Building the Kantorovich potential of three electrons on 7 sites of a triangular lattice

A finite lattice model has three electrons, at most one per site. Along two unit vectors at 60°, the sites are A (1,0), B (2,0), C (0,1), D (1,1), E (2,1), F (0,2), G (1,2):

   A B
  C D E
   F G

The Coulomb pair energy 36/r is rounded to w = 36, 21, 18 at squared distances r² = 1, 3, 4. The mean occupations are ρ = A 0.2, B 0.2, C 0.3, D 0.9, E 0.2, F 0.9, G 0.3. A plan is a mixture of configurations (lists of occupied sites) with these means, and V is the least mean repulsion of any plan. No quantum state with these occupations has less.

The pair energies are
   B  C  D  E  F  G
A 36 36 36 21 21 18
B    21 36 36 18 21
C       36 18 36 21
D          36 36 36
E             21 36
F                36

Given any potential u on the sites, call a configuration's repulsion minus its sum of u its net energy. If c is the lowest of the 35 net energies, averaging gives V ≥ c + Σ u_i ρ_i. Start from the Hartree potential Σ_{j≠i} w_ij ρ_j, rounded: u = A 79, B 76, C 86, D 76, E 79, F 66, G 86. The lowest is BCG, with c = 63 − 76 − 86 − 86 = −185, so V ≥ −185 + 226.2 = 41.2.

If every lowest configuration has at most k electrons in a set S, but ρ(S) > k, raising u on S by δ gains δ(ρ(S) − k), until a fuller configuration ties. Each step scans many sets for an S with a large gain. It lists the configurations that are lowest, then one that ties with them soonest and its present net energy.
1. S = DF has ρ = 1.8 but gets none from BCG. AEF has 1 there, at 63 − 79 − 79 − 66 = −161, so δ = 24. Now u = (79, 76, 86, 100, 79, 90, 86), c = −185, V ≥ 84.4.
2. S = DF has ρ = 1.8 but gets at most 1 from AEF, BCG. ADF has 2 there, at 93 − 79 − 100 − 90 = −176, so δ = 9. Now u = (79, 76, 86, 109, 79, 99, 86), c = −194, V ≥ 91.6.
3. S = CFG has ρ = 1.5 but gets 1 from ADF, AEF, BDF, DEF. AFG has 2 there, at 75 − 79 − 99 − 86 = −189, so δ = 5. Now u = (79, 76, 91, 109, 79, 104, 91), c = −199, V ≥ 94.1.
4. S = CDFG has ρ = 2.4 but gets at most 2 from ADF, AEF, AFG, BDF, CEF, DEF. CDG has 3 there, at 93 − 91 − 109 − 91 = −198, so δ = 1. Now u = (79, 76, 92, 110, 79, 105, 92), c = −201, V ≥ 94.5.
5. S = CDF has ρ = 2.1 but gets at most 2 from ADF, AFG, BDF, CDG, CEF, DEF. CDF has 3 there, at 108 − 92 − 110 − 105 = −199, so δ = 2. Now u = (79, 76, 94, 112, 79, 107, 92), c = −205, V ≥ 94.7.
6. S = FG has ρ = 1.2 but gets 1 from ADF, BDF, CDF, CDG, CEF, DEF. AFG has 2 there, at 75 − 79 − 107 − 92 = −203, so δ = 2. Now u = (79, 76, 94, 112, 79, 109, 94), c = −207, V ≥ 95.1.

The lowest configurations can now be mixed into ρ, and such a plan attains the bound:
probability | configuration | repulsion | sum of u
0.2 | BDF | 36 + 18 + 36 = 90 | 297
0.2 | CDF | 36 + 36 + 36 = 108 | 315
0.2 | DEF | 36 + 36 + 21 = 93 | 300
0.1 | ADF | 36 + 21 + 36 = 93 | 300
0.1 | AFG | 21 + 18 + 36 = 75 | 282
0.1 | CDG | 36 + 21 + 36 = 93 | 300
0.1 | DFG | 36 + 36 + 36 = 108 | 315
Hence V = 0.2·90 + 0.2·108 + 0.2·93 + 0.1·93 + 0.1·75 + 0.1·93 + 0.1·108 = 95.1, which is 17.79 below the mean field, Σ_{i<j} w_ij ρ_i ρ_j = 112.89. Relative to that 17.79, the gap was 303% initially, 60% after step 1, 5.6% after step 3 and 2.2% after step 5.